# A lower bound from separate bonds, with squares for the couplings between them: two C–H σ bonds and one lone pair of the ethylenechloronium ion

The ethylenechloronium ion (C₂H₄Cl⁺, SMILES C1C[Cl+]1, with its heavy atoms numbered from the left). Bond lengths in Å: C2–H6, C2–H7 1.09. We keep 6 electrons in 5 atom-centred combinations of RHF/6-31G orbitals, and freeze the other 26. They are 1 = sp(C2→H6), 2 = s(H6), 3 = sp(C2→H7), 4 = s(H7), 5 = p(Cl). Only the Coulomb integrals (pp|qq) and the larger exchange integrals (pq|pq) are kept, and the mean field of the others is included in h. Off-diagonal elements of h that are smaller than 20 millihartree are dropped.

H = Σ h_pq E_pq + ½ Σ (pq|rs) (E_pq E_rs − δ_qr E_ps), where E_pq = a†_p↑ a_q↑ + a†_p↓ a_q↓. It is defined by these rounded integrals, in units of 10 millihartree, with h_pq = h_qp and (pq|rs) = (qp|rs) = (rs|pq). Any others are zero.
h11 = −299, h22 = −220, h33 = −299, h44 = −220, h55 = −239, h12 = −41, h13 = −6, h14 = −4, h15 = 6, h23 = −4, h24 = −8, h34 = −41, h35 = 6
(11|11) = 81, (11|22) = 50, (11|33) = 64, (11|44) = 37, (11|55) = 31, (22|22) = 83, (22|33) = 37, (22|44) = 26, (22|55) = 23, (33|33) = 81, (33|44) = 50, (33|55) = 31, (44|44) = 83, (44|55) = 23, (55|55) = 48
(13|13) = 6

Proved bounds are rounded outwards, the gaps between them come from the printed numbers, and a number after “at most” is rounded up. Means, estimates and other approximate numbers below are rounded one at a time, so a list of them can miss its exact total in the last digit, and one that shows as zero may just be small. The bounds and gains that are used to compare choices come from unrounded coefficients, so a proof with rounded ones can differ from them. Choices that are combined are tuned again together, so their gains do not simply add.

The aim is to bound the lowest energy E of 6 electrons from below, while solving nothing larger than two orbitals. Write E12 for E_pq with p = 1 and q = 2, n1 = E11, T12 = E12 + E21, d1 = n1 (n1 − 1)/2 for double occupation, and |X|² = X†X.

An exchange integral K = (pq|pq) contributes −½ K n_p n_q − 2K S_p·S_q + K P_pq to H, where S_p is the spin in orbital p and P_pq = (E_pq² + E_qp²)/2 moves a pair. Between fragments, count its first term as part of the Coulomb repulsion.

## Choosing the fragments

Keep together pairs of orbitals that form bonds in the Hartree–Fock state, and give each fragment the number of electrons that it has there, rounded:
A: orbitals 1 and 2, joined by h12 = −41, with two electrons
B: orbitals 3 and 4, joined by h34 = −41, with two electrons
C: orbital 5, with two electrons
Solving each bond in the mean field of the rest gives occupations near m = (1.2, 0.8, 1.2, 0.8, 2). The potential that these put on each orbital from the other fragments is (164.8, 111.2, 164.8, 111.2, 111.2). Measure each fragment's excess of electrons Q, and each bond's dipole D, from them:
QA = n1 + n2 − 2, QB = n3 + n4 − 2, QC = n5 − 2
DA = (n1 − n2)/2 − 0.2, DB = (n3 − n4)/2 − 0.2

Then, with the mean field's double counting as the constant,
H = −397.92 + HA + HB + HC + W − 6 T13 − 4 T14 + 6 T15 − 4 T23 − 8 T24 + 6 T35 − 12 S1·S3 + 6 P13
HA = −134.2 n1 − 108.8 n2 + 81 d1 + 83 d2 + 50 n1 n2 − 41 T12
HB = −134.2 n3 − 108.8 n4 + 81 d3 + 83 d4 + 50 n3 n4 − 41 T34
HC = −127.8 n5 + 48 d5
W = 40.25 QA QB + 27 QA QC + 17.5 QA DB + 27 QB QC + 17.5 QB DA + 8 QC DA + 8 QC DB + 13 DA DB

## A trial state

Each bond's lowest singlet comes from a 3 × 3 matrix. With the electrons created in the order of their orbitals, up before down, the fragments' states are close to
φA = 50|20⟩ + 46|↑↓⟩ − 46|↓↑⟩ + 30|02⟩, with ⟨HA⟩ ≈ −263.36 and ⟨DA²⟩ ≈ 0.40
φB = 50|20⟩ + 46|↑↓⟩ − 46|↓↑⟩ + 30|02⟩, with ⟨HB⟩ ≈ −263.36 and ⟨DB²⟩ ≈ 0.40
φC = |2⟩, with ⟨HC⟩ ≈ −207.60
From the unrounded means, their product Φ has an energy of about −1132.23. Mixing in a little of what the couplings do to it, in amounts that are tuned numerically with the whole of H, gives
ψ = (1 − 0.06 DA DB − 0.05 E15 + 0.02 E23 + 0.02 E24 + 0.02 E25 − 0.05 E35 + 0.02 E41 + 0.02 E42 + 0.02 E45) Φ
and summing exactly over its determinants shows that E ≤ −1133.16.

## A first bound

Each T lies between −2 and 2, so the hops between fragments contribute at least −68. Each P_pq − 2 S_p·S_q is at least −1, as its two parts act on different occupations, so the exchange contributes at least −6. W has only cross terms, and since 2xy ≥ −x² − y², it becomes a sum of squares once enough of each Q² and D² is added. What is added is subtracted from that fragment's Hamiltonian. The amounts are tuned numerically. A Q² costs nothing so long as the fragment still prefers its own number of electrons, but a D² costs its mean value, so the tuning keeps those small.

Completing squares exactly, with the last Q eliminated, confirms that
W + 51.1 QA² + 51.1 QB² + 0.1 QC² + 9 DA² + 9 DB² ≥ 0.
Subtract from each fragment's Hamiltonian all the terms that were added for it to complete squares, and also μQ, with μ = −31, which changes nothing as the Q add up to zero. Its lowest levels with each number of electrons, rounded down, are then these.

| fragment | 0 | 1 | 2 | 3 | 4 |
| --- | --- | --- | --- | --- | --- |
| A | −266.76 | −248.64 | −267.03 | −247.91 | −264.76 |
| B | −266.76 | −248.64 | −267.03 | −247.91 | −264.76 |
| C | −62.40 | −158.90 | −207.60 | none | none |

Adding the lowest of each gives E ≥ −397.92 − 68 − 6 − 267.03 − 267.03 − 207.6 = −1213.58.

The lower bound is at most 80.42 below the upper bound. Evaluating each nonnegative part in ψ shows where that slack lies.

| part | slack |
| --- | --- |
| the bound on the hops | 66.21 |
| the bound on the exchange | 6.01 |
| the quadratic form | 7.30 |
| fragment A, above its lowest level | 0.23 |
| fragment B, above its lowest level | 0.23 |
| fragment C, above its lowest level | 0.42 |
| rounding of the total and of the rows above | 0.02 |

## What to improve

The couplings lower the energy from Φ to ψ by only about 0.93, as they act at second order, while this bound pays for them at first order. The cure is to use squares whose large part gives zero on Φ.

For the hops, it may help to use each bond's bonding and antibonding orbitals, which are nearly full and nearly empty unless the bond is stretched. Name them after the bond, with a star for antibonding. Before normalizing, simple ones are
A = (4, 3) and A* = (3, −4) on orbitals 1 and 2, with ⟨nA*⟩ ≈ 0.02 in φA
B = (4, 3) and B* = (3, −4) on orbitals 3 and 4, with ⟨nB*⟩ ≈ 0.02 in φB
Between the normalized orbitals, the hops are
−10.56 T(A, B) + 2.08 T(A, B*) + 2.08 T(A*, B) − 3.44 T(A*, B*) + 4.8 T(A, 5) + 3.6 T(A*, 5) + 4.8 T(B, 5) + 3.6 T(B*, 5)

With the best coefficients, better squares would gain this much (computed, not proved).

| better squares for | gain |
| --- | --- |
| the hops as they stand | 43.57 |
| the hops in terms of bonding and antibonding orbitals | 63.72 |
| the exchange | 4.92 |
| the dipoles | 6.81 |

Combined with the exchange and the dipoles, the two ways of treating the hops would gain about 58.95 and 76.19 in all, when tuned together. Treat the hops in terms of bonding and antibonding orbitals, the exchange and the dipoles.

Besides rounding, two things can make a proof fall short: its tuning leaves safety margins, and it doesn't split a coupling between two fragments if either unrounded part would be under a fifth of it.

## Squares for the hops that Pauli's principle blocks

A hop τ T between two nearly full orbitals p and q can hardly act. Summing over spin, |α a_p† − τ a_q†|²/α = τ T_pq + α (2 − n_p) + (τ²/α)(2 − n_q), in which both new terms nearly vanish on Φ. Between two nearly empty orbitals, use |α a_p + τ a_q|²/α in the same way. With α tuned, and rounding up,
−10.56 T(A, B) + 10.63(2 − nA) + 10.5(2 − nB) ≥ 0
−3.44 T(A*, B*) + 3.44 nA* + 3.44 nB* ≥ 0
4.8 T(A, 5) + 3.35(2 − nA) + 6.88(2 − n5) ≥ 0
4.8 T(B, 5) + 3.35(2 − nB) + 6.88(2 − n5) ≥ 0

## Squares for the charge transfer

Let [Q > 0] and [Q < 0] project on too many and too few electrons in the fragment of orbital p. Removing an electron from p either starts from Q > 0 or ends at Q < 0, so, summing over spin,
|α a_p [Q > 0] + τ a_q|²/α + |α′ a_p† [Q < 0] − τ a_q†|²/α′ = τ T_pq + α n_p [Q > 0] + (τ²/α) n_q + α′ (2 − n_p) [Q < 0] + (τ²/α′)(2 − n_q).
The terms with α and α′ act only on ionized fragments, whose levels have room to come down. A hop's coefficient can be split into a part τ for each of its ends, to use the room in both fragments. With tuned values, and rounding up,
2.08 T(A, B*) + 2.63 nA [QA > 0] + 1.65 nB* + 28(2 − nA) [QA < 0] + 0.16(2 − nB*) ≥ 0
2.08 T(A*, B) + 2.63 nB [QB > 0] + 1.65 nA* + 28(2 − nB) [QB < 0] + 0.16(2 − nA*) ≥ 0
T(A*, 5) + 9.2 nA* [QA > 0] + 0.11 n5 + 1.4(2 − nA*) [QA < 0] + 0.72(2 − n5) ≥ 0
2.6 T(A*, 5) + 21(2 − n5) [QC < 0] + 0.33(2 − nA*) ≥ 0
T(B*, 5) + 9.2 nB* [QB > 0] + 0.11 n5 + 1.4(2 − nB*) [QB < 0] + 0.72(2 − n5) ≥ 0
2.6 T(B*, 5) + 21(2 − n5) [QC < 0] + 0.33(2 − nB*) ≥ 0

## Squares for the exchange

The spin S_p of one orbital in a bond turns the bond's singlet into its triplet. So does the anti-Hermitian spin current S_pq − S_qp, where S_pq = ½ a_p† σ a_q with σ the Pauli matrices. A combination Y of the two annihilates the singlet if, apart from its sign, the current's coefficient is the covalent amplitude divided by the sum of the ionic ones. Rounding that gives
Y1 = S1 − 0.58(S12 − S21)
Y3 = S3 − 0.58(S34 − S43)

For a spin S_r in another fragment, summing over components, |α Y_p + ½ τ S_r|²/α = τ S_p·S_r + α |Y_p|² + (τ²/4α) S_r², and α can grow until an excited level of p's fragment comes down to its ground state. With tuned values, and rounding up,
−6 S1·S3 + 16|Y1|² + 0.57 S3² ≥ 0
−6 S1·S3 + 16|Y3|² + 0.57 S1² ≥ 0

Removing a pair from orbital p, with b_p = a_p↓ a_p↑, either starts from Q > 0 in its fragment or ends at Q < −1. With brackets for the projectors on these, and e_p = 1 − n_p + d_p for an empty orbital, the squares |α b_p [Q > 0] + τ b_q|²/α + |α′ b_p† [Q < −1] + τ b_q†|²/α′ give, after rounding up,
3 P13 + 12 d1 [QA > 0] + 0.75 d3 + 31 e1 [QA < −1] + 0.3 e3 ≥ 0
3 P13 + 12 d3 [QB > 0] + 0.75 d1 + 31 e3 [QB < −1] + 0.3 e1 ≥ 0

## Squares for the dispersion

Give half of each product of two dipoles to each of its bonds. The terms of W with a dipole are then Σ D V, where the fields are
VA = 17.5 QB + 8 QC + 6.5 DB
VB = 17.5 QA + 8 QC + 6.5 DA
D doesn't vanish on a bond's state φ, but the anti-Hermitian current E_pq − E_qp excites φ in nearly the same way. So R = D + y (E_pq − E_qp) nearly annihilates it, when y minimizes the length of Rφ:
RA = DA − 0.42(E12 − E21), with ⟨|RA|²⟩ ≈ 0.001 in φA
RB = DB − 0.42(E34 − E43), with ⟨|RB|²⟩ ≈ 0.001 in φB
The current drops out of the cross term of the square w |R + V/2w|² = w |R|² + D V + V²/4w, because it commutes with V. That replaces D V by −V²/4w, a polarization energy, and subtracts w |R|² from the bond's Hamiltonian. So w can grow until that brings one of the bond's other levels down to φ. Tuning all the coefficients together gives w = 26.6 for A and w = 26.6 for B. What is left of W is its terms with two Q, which we call W′.

## The improved bound

Completing squares exactly, with the last Q eliminated, confirms that
W′ − VA²/106.4 − VB²/106.4 + 26.9 QA² + 26.9 QB² + 3.6 QC² + 0.7 DA² + 0.7 DB² ≥ 0.
Subtract from each fragment's Hamiltonian all the terms that were added for it to complete squares, and also μQ, with μ = −18, which changes nothing as the Q add up to zero. Its lowest levels with each number of electrons, rounded down, are then these.

| fragment | 0 | 1 | 2 | 3 | 4 |
| --- | --- | --- | --- | --- | --- |
| A | −263.74 | −264.84 | −265.77 | −265.10 | −241.29 |
| B | −263.48 | −264.68 | −265.77 | −265.10 | −241.29 |
| C | −164.80 | −206.82 | −208.04 | none | none |

Adding the lowest of each gives E ≥ −397.92 − 265.77 − 265.77 − 208.04 = −1137.5.

The lower bound is at most 4.34 below the upper bound. Evaluating each nonnegative part in ψ shows where that slack lies.

| part | slack |
| --- | --- |
| the squares for T(A, B) | 0.41 |
| the squares for T(A, B*) | 0.23 |
| the squares for T(A*, B) | 0.23 |
| the squares for T(A*, B*) | 0.10 |
| the squares for T(A, 5) | 0.06 |
| the squares for T(A*, 5) | 0.45 |
| the squares for T(B, 5) | 0.06 |
| the squares for T(B*, 5) | 0.45 |
| the squares for S1·S3 | 0.51 |
| the squares for P13 | 0.65 |
| the square with RA | 0.11 |
| the square with RB | 0.11 |
| the quadratic form | 0.28 |
| fragment A, above its lowest level | 0.34 |
| fragment B, above its lowest level | 0.34 |
| fragment C, above its lowest level | 0.01 |

## Result

So −1137.50 ≤ E ≤ −1133.16 is proved for this Hamiltonian. The window is 4.34 wide (about 43 millihartree). Diagonalizing in floating point gives E ≈ −1133.26, which isn't part of the proof.

# The same method for two C–H σ bonds and one lone pair of the ethylenechloronium ion with its C2–H6 and C2–H7 bonds stretched to 1.50 Å

The ethylenechloronium ion (C₂H₄Cl⁺, SMILES C1C[Cl+]1, with its heavy atoms numbered from the left), with its C2–H6 and C2–H7 bonds stretched from 1.09 to 1.50 Å. We keep 6 electrons in 5 atom-centred combinations of RHF/6-31G orbitals, and freeze the other 26. They are 1 = sp(C2→H6), 2 = s(H6), 3 = sp(C2→H7), 4 = s(H7), 5 = p(Cl). Only the Coulomb integrals (pp|qq) and the larger exchange integrals (pq|pq) are kept, and the mean field of the others is included in h.

H = Σ h_pq E_pq + ½ Σ (pq|rs) (E_pq E_rs − δ_qr E_ps), where E_pq = a†_p↑ a_q↑ + a†_p↓ a_q↓. It is defined by these rounded integrals, in units of 10 millihartree, with h_pq = h_qp and (pq|rs) = (qp|rs) = (rs|pq). Any others are zero.
h11 = −277, h22 = −199, h33 = −277, h44 = −199, h55 = −234, h12 = −22, h13 = −10, h14 = −2, h15 = 7, h23 = −2, h24 = −3, h34 = −22, h35 = 7
(11|11) = 75, (11|22) = 41, (11|33) = 57, (11|44) = 29, (11|55) = 30, (22|22) = 74, (22|33) = 29, (22|44) = 20, (22|55) = 20, (33|33) = 75, (33|44) = 41, (33|55) = 30, (44|44) = 74, (44|55) = 20, (55|55) = 48
(13|13) = 5

The aim is to bound the lowest energy E of 6 electrons from below, while solving nothing larger than two orbitals.

## Choosing the fragments

Keep together pairs of orbitals that form bonds in the Hartree–Fock state, and give each fragment the number of electrons that it has there, rounded:
A: orbitals 1 and 2, joined by h12 = −22, with two electrons
B: orbitals 3 and 4, joined by h34 = −22, with two electrons
C: orbital 5, with two electrons
Solving each bond in the mean field of the rest gives occupations near m = (1.2, 0.8, 1.2, 0.8, 2). The potential that these put on each orbital from the other fragments is (148.6, 90.8, 148.6, 90.8, 104). Measure each fragment's excess of electrons Q, and each bond's dipole D, from them:
QA = n1 + n2 − 2, QB = n3 + n4 − 2, QC = n5 − 2
DA = (n1 − n2)/2 − 0.2, DB = (n3 − n4)/2 − 0.2

Then, with the mean field's double counting as the constant,
H = −354.96 + HA + HB + HC + W − 10 T13 − 2 T14 + 7 T15 − 2 T23 − 3 T24 + 7 T35 − 10 S1·S3 + 5 P13
HA = −128.4 n1 − 108.2 n2 + 75 d1 + 74 d2 + 41 n1 n2 − 22 T12
HB = −128.4 n3 − 108.2 n4 + 75 d3 + 74 d4 + 41 n3 n4 − 22 T34
HC = −130 n5 + 48 d5
W = 33.125 QA QB + 25 QA QC + 17.25 QA DB + 25 QB QC + 17.25 QB DA + 10 QC DA + 10 QC DB + 16.5 DA DB

## A trial state

Each bond's lowest singlet comes from a 3 × 3 matrix. With the electrons created in the order of their orbitals, up before down, the fragments' states are close to
φA = 48|20⟩ + 50|↑↓⟩ − 50|↓↑⟩ + 26|02⟩, with ⟨HA⟩ ≈ −227.91 and ⟨DA²⟩ ≈ 0.33
φB = 48|20⟩ + 50|↑↓⟩ − 50|↓↑⟩ + 26|02⟩, with ⟨HB⟩ ≈ −227.91 and ⟨DB²⟩ ≈ 0.33
φC = |2⟩, with ⟨HC⟩ ≈ −212.00
From the unrounded means, their product Φ has an energy of about −1022.78. Mixing in a little of what the couplings do to it, in amounts that are tuned numerically with the whole of H, gives
ψ = (1 − 0.12 DA DB + 0.08 E13 + 0.04 E14 − 0.09 E15 + 0.02 E24 + 0.02 E25 + 0.08 E31 + 0.04 E32 − 0.09 E35 + 0.02 E42 + 0.02 E45) Φ
and summing exactly over its determinants shows that E ≤ −1024.84.

## A first bound

Each T lies between −2 and 2, so the hops between fragments contribute at least −62. Each P_pq − 2 S_p·S_q is at least −1, as its two parts act on different occupations, so the exchange contributes at least −5.

Completing squares exactly, with the last Q eliminated, confirms that
W + 37.5 QA² + 37.5 QB² + 0.1 QC² + 11.9 DA² + 11.9 DB² ≥ 0.
Subtract from each fragment's Hamiltonian all the terms that were added for it to complete squares, and also μQ, with μ = −40, which changes nothing as the Q add up to zero. Its lowest levels with each number of electrons, rounded down, are then these.

| fragment | 0 | 1 | 2 | 3 | 4 |
| --- | --- | --- | --- | --- | --- |
| A | −230.48 | −222.57 | −232.10 | −222.51 | −230.68 |
| B | −230.48 | −222.57 | −232.10 | −222.51 | −230.68 |
| C | −80.40 | −170.10 | −212.00 | none | none |

Adding the lowest of each gives E ≥ −354.96 − 62 − 5 − 232.1 − 232.1 − 212 = −1098.16.

The lower bound is at most 73.32 below the upper bound.

| part | slack |
| --- | --- |
| the bound on the hops | 58.46 |
| the bound on the exchange | 5.02 |
| the quadratic form | 7.98 |
| fragment A, above its lowest level | 0.51 |
| fragment B, above its lowest level | 0.51 |
| fragment C, above its lowest level | 0.83 |
| rounding of the total and of the rows above | 0.01 |

## What to improve

The couplings lower the energy from Φ to ψ by only about 2.06, as they act at second order, while this bound pays for them at first order.

For the hops, it may help to use each bond's bonding and antibonding orbitals, which are nearly full and nearly empty unless the bond is stretched. Before normalizing, simple ones are
A = (4, 3) and A* = (3, −4) on orbitals 1 and 2, with ⟨nA*⟩ ≈ 0.05 in φA
B = (4, 3) and B* = (3, −4) on orbitals 3 and 4, with ⟨nB*⟩ ≈ 0.05 in φB
Between the normalized orbitals, the hops are
−9.4 T(A, B) − 2.8 T(A, B*) − 2.8 T(A*, B) − 3.6 T(A*, B*) + 5.6 T(A, 5) + 4.2 T(A*, 5) + 5.6 T(B, 5) + 4.2 T(B*, 5)

With the best coefficients, better squares would gain this much (computed, not proved).

| better squares for | gain |
| --- | --- |
| the hops as they stand | 34.69 |
| the hops in terms of bonding and antibonding orbitals | 52.42 |
| the exchange | 3.52 |
| the dipoles | 7.46 |

Combined with the exchange and the dipoles, the two ways of treating the hops would gain about 48.96 and 60.65 in all, when tuned together. Treat the hops in terms of bonding and antibonding orbitals, the exchange and the dipoles.

## Squares for the hops that Pauli's principle blocks

With α tuned, and rounding up,
−9.4 T(A, B) + 9.38(2 − nA) + 9.43(2 − nB) ≥ 0
−3.6 T(A*, B*) + 3.55 nA* + 3.66 nB* ≥ 0
5.6 T(A, 5) + 3.99(2 − nA) + 7.87(2 − n5) ≥ 0
5.6 T(B, 5) + 4(2 − nB) + 7.84(2 − n5) ≥ 0

## Squares for the charge transfer

With tuned values, and rounding up,
−2.08 T(A, B*) + 2.52 nA [QA > 0] + 1.72 nB* + 11(2 − nA) [QA < 0] + 0.4(2 − nB*) ≥ 0
−0.72 T(A, B*) + 2.8 nB* [QB > 0] + 0.19 nA + 1.4(2 − nB*) [QB < 0] + 0.38(2 − nA) ≥ 0
−0.72 T(A*, B) + 2.7 nA* [QA > 0] + 0.2 nB + 1.4(2 − nA*) [QA < 0] + 0.38(2 − nB) ≥ 0
−2.08 T(A*, B) + 2.68 nB [QB > 0] + 1.62 nA* + 11(2 − nB) [QB < 0] + 0.4(2 − nA*) ≥ 0
4.2 T(A*, 5) + 14(2 − n5) [QC < 0] + 1.26(2 − nA*) ≥ 0
4.2 T(B*, 5) + 14(2 − n5) [QC < 0] + 1.26(2 − nB*) ≥ 0

## Squares for the exchange

The spin S_p of one orbital in a bond turns the bond's singlet into its triplet. So does the anti-Hermitian spin current S_pq − S_qp, where S_pq = ½ a_p† σ a_q with σ the Pauli matrices. A combination Y of the two annihilates the singlet if, apart from its sign, the current's coefficient is the covalent amplitude divided by the sum of the ionic ones. Rounding that gives
Y1 = S1 − 0.68(S12 − S21)
Y3 = S3 − 0.68(S34 − S43)

With tuned values, and rounding up,
−5 S1·S3 + 5.2|Y1|² + 1.21 S3² ≥ 0
−5 S1·S3 + 5.3|Y3|² + 1.18 S1² ≥ 0

Removing a pair from orbital p, with b_p = a_p↓ a_p↑, either starts from Q > 0 in its fragment or ends at Q < −1. With brackets for the projectors on these, and e_p = 1 − n_p + d_p for an empty orbital, the squares |α b_p [Q > 0] + τ b_q|²/α + |α′ b_p† [Q < −1] + τ b_q†|²/α′ give
3 P13 + 4.61 d1 [QA > 0] + 1.96 d3 + 20 e1 [QA < −1] + 0.45 e3 ≥ 0
2 P13 + 3.2 d3 [QB > 0] + 1.25 d1 + 20 e3 [QB < −1] + 0.2 e1 ≥ 0

## Squares for the dispersion

The terms of W with a dipole are then Σ D V, where the fields are
VA = 17.25 QB + 10 QC + 8.25 DB
VB = 17.25 QA + 10 QC + 8.25 DA
D doesn't vanish on a bond's state φ, but the anti-Hermitian current E_pq − E_qp excites φ in nearly the same way. So R = D + y (E_pq − E_qp) nearly annihilates it, when y minimizes the length of Rφ:
RA = DA − 0.35(E12 − E21), with ⟨|RA|²⟩ ≈ 0.005 in φA
RB = DB − 0.35(E34 − E43), with ⟨|RB|²⟩ ≈ 0.005 in φB
Tuning all the coefficients together gives w = 18 for A and w = 17.9 for B.

## The improved bound

Completing squares exactly, with the last Q eliminated, confirms that
W′ − VA²/72 − VB²/71.6 + 23.2 QA² + 23.2 QB² + 5.3 QC² + 2.6 DA² + 2.6 DB² ≥ 0.
Subtract from each fragment's Hamiltonian all the terms that were added for it to complete squares, and also μQ, with μ = −32, which changes nothing as the Q add up to zero. Its lowest levels with each number of electrons, rounded down, are then these.

| fragment | 0 | 1 | 2 | 3 | 4 |
| --- | --- | --- | --- | --- | --- |
| A | −233.45 | −234.92 | −235.36 | −234.46 | −216.85 |
| B | −233.81 | −235.19 | −235.58 | −234.57 | −217.10 |
| C | −172.62 | −211.01 | −212.00 | none | none |

Adding the lowest of each gives E ≥ −354.96 − 235.36 − 235.58 − 212 = −1037.9.

The lower bound is at most 13.06 below the upper bound.

| part | slack |
| --- | --- |
| the squares for T(A, B) | 0.84 |
| the squares for T(A, B*) | 0.97 |
| the squares for T(A*, B) | 0.99 |
| the squares for T(A*, B*) | 0.45 |
| the squares for T(A, 5) | 0.37 |
| the squares for T(A*, 5) | 1.57 |
| the squares for T(B, 5) | 0.37 |
| the squares for T(B*, 5) | 1.57 |
| the squares for S1·S3 | 1.14 |
| the squares for P13 | 1.10 |
| the square with RA | 0.26 |
| the square with RB | 0.26 |
| the quadratic form | 1.15 |
| fragment A, above its lowest level | 1.01 |
| fragment B, above its lowest level | 0.96 |
| fragment C, above its lowest level | 0.02 |
| rounding of the total and of the rows above | 0.03 |

## Result

So −1037.90 ≤ E ≤ −1024.84 is proved for this Hamiltonian. The window is 13.06 wide (about 131 millihartree). Diagonalizing in floating point gives E ≈ −1025.00, which isn't part of the proof.